Quantum Max Cut on a 3-regular graph with 12 vertices and 18 edges

On 12 qubits, hᵢⱼ = (1 − SWAPᵢⱼ)/2 projects on a singlet. Bound the top eigenvalue λ of Σ hᵢⱼ over the 18 edges 1–2, 1–3, 1–7, 2–3, 2–10, 3–4, 4–5, 4–12, 5–6, 5–11, 6–7, 6–9, 7–8, 8–9, 8–12, 9–10, 10–11, 11–12.

Bounds are rounded outwards (lower ones down, upper ones up). Percentages come from the printed bounds, and the share of λ that the matching achieves is rounded down.

Any state's score bounds λ from below. A maximum cut, {1,4,6,8,10,11} | {2,3,5,7,9,12}, misses 2–3, 10–11, and scores 16/2 as a product state. Singlets on the matching 1–3, 2–10, 4–12, 5–11, 6–9, 7–8 leave 1/4 on the other edges, and score 6 + 12/4 = 9.

From above, a star of d edges has Σh ≤ (d+1)/2, so the positive parts of 2⟨h⟩ − 1 form a fractional matching. Its dual, yᵢ + yⱼ ≥ 1 with y = 1/2 on every vertex, gives λ ≤ (18 + 6)/2 = 12.

Squares of Hermitian operators are nonnegative, and expand by h² = h and {hᵢⱼ, hᵢₖ} = (hᵢⱼ + hᵢₖ − hⱼₖ)/2. Images are under the 4 symmetries generated by (5 12)(6 8) and (1 3)(4 7)(5 6)(8 12)(9 11).
  (9 − 3h₄,₅ − 5(h₅,₆ + h₅,₁₁))² = 81 − 30h₄,₅ − 45(h₅,₆ + h₅,₁₁) − 7.5(h₄,₆ + h₄,₁₁) − 12.5h₆,₁₁, weight 7, 4 images
  (10 − 7h₁,₇ − 4(h₆,₇ + h₇,₈))² = 100 − 63h₁,₇ − 42(h₆,₇ + h₇,₈) − 14(h₁,₆ + h₁,₈) − 8h₆,₈, weight 10, 2 images
  (5 − 3h₂,₁₀ − 2(h₉,₁₀ + h₁₀,₁₁))² = 25 − 15h₂,₁₀ − 11(h₉,₁₀ + h₁₀,₁₁) − 3(h₂,₉ + h₂,₁₁) − 2h₉,₁₁, weight 41
  (7 − 4(h₅,₁₁ + h₁₁,₁₂) − 2h₁₀,₁₁)² = 49 − 28(h₅,₁₁ + h₁₁,₁₂) − 16h₁₀,₁₁ − 4(h₅,₁₀ + h₁₀,₁₂) − 8h₅,₁₂, weight 11, 2 images
  (3 − 2(h₁,₂ + h₁,₃ + h₂,₃))² = 9 − 6(h₁,₂ + h₁,₃ + h₂,₃), weight 105
The weighted sum is ≥ 0, with constant 4×7×81 + 2×10×100 + 41×25 + 2×11×49 + 105×9 = 7316. Dropping non-edges, each coefficient of −h should reach 630:
  1–2, 2–3: 105×6 = 630
  1–3: 105×6 = 630
  1–7, 3–4: 10×63 = 630
  2–10: 41×15 = 615, short by 15
  4–5, 4–12, 6–7, 7–8: 7×30 + 10×42 = 630
  5–6, 8–12: 2×7×45 = 630
  5–11, 6–9, 8–9, 11–12: 7×45 + 11×28 = 623, short by 7 each
  9–10, 10–11: 41×11 + 11×16 = 627, short by 3 each
Since h ≤ 1, λ ≤ (7316 + 49)/630 < 11.6905.

Diagonalization certifies 10.78431 ≤ λ ≤ 10.78432. Measured from the lower end, the stars are 11% off and these squares 8.4%. At level k of a hierarchy, a semidefinite program finds the best sum of squares of degree-k polynomials in Paulis or swaps:
  Pauli level 1 (27 moments): λ ≤ 15.8365, 47% off
  swap level 1 (483 moments, 0.2 s): λ ≤ 11.0946, 2.9% off
  Pauli level 2 (483 moments, 0.4 s): λ ≤ 10.8740, 0.83% off
  swap level 1 plus products of two edges (1775 moments, 4 s): λ ≤ 10.78495, 0.0059% off

Uncertified ⟨h⟩ at swap level 1 (in brackets, the top eigenstate), for one edge of each symmetry class: 0.44 (0.36) on 1–2, 0.58 (0.64) on 1–3, 0.71 (0.68) on 1–7, 0.80 (0.88) on 2–10, 0.61 (0.62) on 4–5, 0.61 (0.56) on 5–6, 0.68 (0.68) on 5–11, 0.51 (0.42) on 9–10.

Total spin 6 scores 0. For each lower total spin S, the top eigenvalue, and its bound from swap level 1 with ⟨hS²⟩ = S(S+1)⟨h⟩ imposed:
  S = 5, irrep [11,1], dimension 12 − 1 = 11: x/2 ≈ 2.847, where x⁴ − 14x³ + 68x² − 133x + 86 = 0; bound 2.973
  S = 4, irrep [10,2], dimension 66 − 12 = 54: 5.368; bound 5.781
  S = 3, irrep [9,3], dimension 220 − 66 = 154: 7.548; bound 8.017
  S = 2, irrep [8,4], dimension 495 − 220 = 275: 9.144; bound 9.618
  S = 1, irrep [7,5], dimension 792 − 495 = 297: 10.302; bound 10.677
  S = 0, irrep [6,6], dimension 924 − 792 = 132: 10.784; bound 11.073
Only S = 0 has a bound reaching λ.

By the printed squares alone, the matching achieves 9/11.6905 ≥ 76.9% of λ.